Valence bonds for a Heisenberg magnet on a graph of six sites and seven bonds

Site i has spin sᵢ and spin vector Sᵢ (ħ = 1). Enclose the lowest level E₀ of total spin 0, for
  (a) H = S₁·S₂ + S₁·S₃ + S₂·S₄ + S₃·S₅ + S₃·S₆ + S₄·S₅ + S₄·S₆, with all spins 1/2
  (b) H = S₁·S₂ + S₁·S₃ + 3S₂·S₄ + 3S₃·S₅ + 3S₃·S₆ + 3S₄·S₅ + 3S₄·S₆, with all spins 1/2
  (c) H = 3S₁·S₂ + 3S₁·S₃ + 3S₂·S₄ + 2S₃·S₅ + 2S₃·S₆ + 2S₄·S₅ + 2S₄·S₆, with all spins 1/2
  (d) H = 2S₁·S₂ + S₁·S₃ + S₂·S₄ + 2S₃·S₅ + 2S₃·S₆ + 2S₄·S₅ + 2S₄·S₆, with all spins 1/2

Bounds, including those on percentages, are rounded outwards (lower ones down, upper ones up). Percentages come from the rounded numbers as printed.

(a) Let (i j) be the singlet ↑ᵢ↓ⱼ − ↓ᵢ↑ⱼ. A basis is a = (1 2)(3 4)(5 6), b = (1 6)(2 3)(4 5), c = (1 2)(3 6)(4 5), d = (1 4)(2 3)(5 6), e = (1 6)(2 5)(3 4). The operator Tᵢⱼ = ½ − 2Sᵢ·Sⱼ is 1 minus the swap, and crossed bonds reduce by (1 3)(2 4) = (1 2)(3 4) + (1 4)(2 3). It turns a, b, c, d, e into
  T₁₂: 2a, −c, 2c, −a, −a
  T₁₃: a + d, b + c, b + c, a + d, −a − b − c − d
  T₂₄: a + d, b + e, −a − b − d − e, a + d, b + e
  T₃₅: a + c, b + e, a + c, −a − b − c − e, b + e
  T₃₆: −c, −c, 2c, a + b + c + d + e, a + b + c + d + e
  T₄₅: −c, 2b, 2c, −b, −b
  T₄₆: a + c, b + d, a + c, b + d, −a − b − c − d
Here H = 7/4 + K/2 with K = −T₁₂ − T₁₃ − T₂₄ − T₃₅ − T₃₆ − T₄₅ − T₄₆, and
  Ka = −6a − 2d
  Kb = −6b + c − d − 2e
  Kc = −a − 9c + d + e
  Kd = −a − 4d
  Ke = 2a + c + d − 3e

The characteristic polynomial is x⁵ + 28x⁴ + 300x³ + 1532x² + 3716x + 3432 = (x + 6)(x² + 10x + 22)(x² + 12x + 26). The factor x² + 12x + 26 first vanishes at −6 − √10 ≈ −9.16 and x² + 10x + 22 first vanishes at −5 − √3 ≈ −6.73. The lowest root is −6 − √10 ≈ −9.1623. Hence E₀ = −5/4 − √10/2 ≈ −2.8311. The best single pairing, (1 2)(3 6)(4 5), has −9/4, so resonance supplies about 21% of E₀.

(b) Here H = 17/4 + K/2 with K = −T₁₂ − T₁₃ − 3T₂₄ − 3T₃₅ − 3T₃₆ − 3T₄₅ − 3T₄₆, and
  Ka = −12a − 4d
  Kb = −16b + 3c − 3d − 6e
  Kc = −3a + 2b − 21c + 3d + 3e
  Kd = −3a − 10d
  Ke = 2a − 2b + c + d − 9e

The characteristic polynomial is x⁵ + 68x⁴ + 1768x³ + 21924x² + 129384x + 291600 = (x² + 22x + 108)(x³ + 46x² + 648x + 2700). At x = −22.67 − u, x³ + 46x² + 648x + 2700 is −(u³ + 22.01u² + 104.1467u + 0.198…), which has no zero for u ≥ 0, and at x = −22.66 it has the other sign, about 0.84. The factor x² + 22x + 108 first vanishes at −11 − √13 ≈ −14.61. So the lowest root lies between −22.67 and −22.66. Hence −7.085 ≤ E₀ ≤ −7.08. The best single pairing, (1 2)(3 6)(4 5), has −21/4, so resonance supplies between 25% and 26% of E₀.

(c) Here H = 17/4 + K/2 with K = −3T₁₂ − 3T₁₃ − 3T₂₄ − 2T₃₅ − 2T₃₆ − 2T₄₅ − 2T₄₆, and
  Ka = −16a − 6d
  Kb = −14b + 2c − 2d − 5e
  Kc = −a − 21c + 3d + 3e
  Kd = −3a − 10d
  Ke = 6a + 3c + 3d − 7e

The characteristic polynomial is x⁵ + 68x⁴ + 1764x³ + 21676x² + 125492x + 274344 = (x + 14)(x² + 28x + 138)(x² + 26x + 142). The factor x² + 28x + 138 first vanishes at −14 − √58 ≈ −21.62 and x² + 26x + 142 first vanishes at −13 − 3√3 ≈ −18.20. The lowest root is −14 − √58 ≈ −21.6158. Hence E₀ = −11/4 − √58/2 ≈ −6.5579. The best single pairing, (1 2)(3 6)(4 5), has −21/4, so resonance supplies about 20% of E₀.

(d) Here H = 3 + K/2 with K = −2T₁₂ − T₁₃ − T₂₄ − 2T₃₅ − 2T₃₆ − 2T₄₅ − 2T₄₆, and
  Ka = −10a − 2d
  Kb = −10b + 3c − 2d − 3e
  Kc = −3a − 17c + d + e
  Kd = −6d
  Ke = 3a + c + d − 5e

The characteristic polynomial is x⁵ + 48x⁴ + 876x³ + 7624x² + 31680x + 50400 = (x + 6)(x + 10)²(x² + 22x + 84). The lowest root is −11 − √37 ≈ −17.0828. Hence E₀ = −5/2 − √37/2 ≈ −5.5414. The best single pairing, (1 2)(3 6)(4 5), has −9/2, so resonance supplies about 19% of E₀.